Temple's bound with a proved gap for an eight-site piece of the triangular lattice in the Hubbard model

The sites, with one orbital each, lie on a triangular grid:

 1           2
   3   4   5   6
     7   8

The 11 nearest-neighbour bonds are 3–4–5–6, 7–8, 1–3, 2–5, 2–6, 3–7, 4–7, 4–8 and 5–8. The Hamiltonian is H = −t Σ hᵢⱼ + U Σ nᵢ↑nᵢ↓, where hᵢⱼ = Σσ (c†ᵢσ cⱼσ + h.c.) hops along a bond. Here t = −1 and U = 0.5, so energies are in units of |t|.

With seven electrons and total spin 1/2, this finite lattice model has 2,352 multiplets, with energies E₀ ≤ E₁ ≤ …. We bound E₀ from both sides, using only products of the Hamiltonian with vectors.

Bounds are rounded outwards: lower ones (including Temple's ρ) down, and upper ones (the mean energies) up. Differences and percentages come from the printed numbers.

Temple's inequality says that a state with mean energy m and variance σ² gives E₀ ≥ m − σ²/(ρ − m), provided that m < ρ ≤ E₁. It follows from ⟨(H − E₀)(H − ρ)⟩ ≥ 0. A Ritz value for E₁ is an upper bound, so it can't serve as ρ. But the repulsion is positive, so no level Eⱼ falls as U grows, and at U = 0 all are known. The one-electron levels are −1.8478, −1.7616, −1, −0.7654, −0.3633, 0.7654, 1.8478 and 3.1249. Listing their occupations from the lowest up, the free doublets begin:

level | occupations | energy
E₀ | 2221 | −9.9842
E₁ | 2212 | −9.7496
E₂ | 22201 | −9.5821
E₃–E₄ | 22111 | −9.3475
E₅ | 22021 | −9.1129
E₆ | 2122 | −8.9880

The free E₁ gives ρ = −9.750, but at U = 0.5 the best trial state has m = −9.223251, which is above it. So start from E₆ ≥ −8.988 and raise U in steps, with the start and the steps planned from the numerical low spectrum up to the final U. Eⱼ ≥ x means that at most j levels lie below x, so finding i of them in a window under x leaves at most j − i below the window, there and at all larger U. Residuals verify each value to 10⁻⁴ (0.03 s in all, without the planning).

U | known | eigenvalues found below that | conclusion
0.05 | E₆ ≥ −8.988 | −9.0221 | E₅ ≥ −9.023
0.2 | E₅ ≥ −9.023 | −9.0442, −9.0803 | E₃ ≥ −9.081
0.3 | E₃ ≥ −9.081 | −9.1231 | E₂ ≥ −9.124
0.4 | E₂ ≥ −9.124 | −9.1537 | E₁ ≥ −9.154

So ρ = −9.154 is valid at U = 0.5, whereas such a chain from E₃ or E₅ is estimated to end near −9.45 or −9.23. The trial states are Lanczos vectors grown from the free ground doublet, which has Σ⟨nᵢ↑nᵢ↓⟩ = 0.031 + 2×0.319 + 0.192 + 0.247 + 0.229 + 0.117 + 0.139 = 1.593, and so m ≈ −9.9842 + 0.5×1.593. The tridiagonal matrix begins with −9.19, −3.78, −3.08, −2.96, 0.57 on its diagonal and 0.38, 2.37, 3.07, 3.49 beside it. Lehmann's bound is Temple's for the vector of the same Krylov space that makes it highest. Widths are shares of the 0.0361 that m gains in all.

Lanczos steps | m ≥ E₀ | σ² | ρ − m | Temple | width | Lehmann | width
0 | −9.18717 | 0.143 | 0.03317 | −13.5 | 11947% | −13.5 | 11947%
1 | −9.2133 | 0.0270 | 0.0593 | −9.67 | 1265% | −9.60 | 1071%
2 | −9.2186 | 0.00971 | 0.0646 | −9.37 | 419% | −9.33 | 309%
3 | −9.2208 | 0.00602 | 0.0668 | −9.311 | 250% | −9.269 | 134%
4 | −9.221 | 0.00333 | 0.067 | −9.271 | 139% | −9.246 | 69%
6 | −9.2226 | 0.00123 | 0.0686 | −9.241 | 51% | −9.2300 | 20%
8 | −9.2229 | 0.000662 | 0.0689 | −9.2326 | 27% | −9.2259 | 8.3%
10 | −9.22315 | 0.000317 | 0.06915 | −9.2278 | 13% | −9.2246 | 4.0%
12 | −9.22322 | 0.000091 | 0.06922 | −9.2246 | 3.8% | −9.22374 | 1.4%
15 | −9.223251 | 0.000010 | 0.069251 | −9.22340 | 0.41% | −9.223323 | 0.20%

Taking E₀ ≈ −9.223251, after two steps the upper bound is off by 0.0047 and Temple's by 0.15. The inequality allows the admixed states to sit at ρ, 0.0693 above E₀, while their typical excitation energy σ²/(m − E₀) is 0.00971/0.0047 ≈ 2.1. The numerical E₁ ≈ −9.012 in place of ρ would narrow Temple's last bracket by a factor of 3.05. Temple's last bound is −9.22340, and Lehmann's best gives −9.223323 ≤ E₀ ≤ −9.223251. This doublet is nondegenerate, with the next at least 0.069251 higher.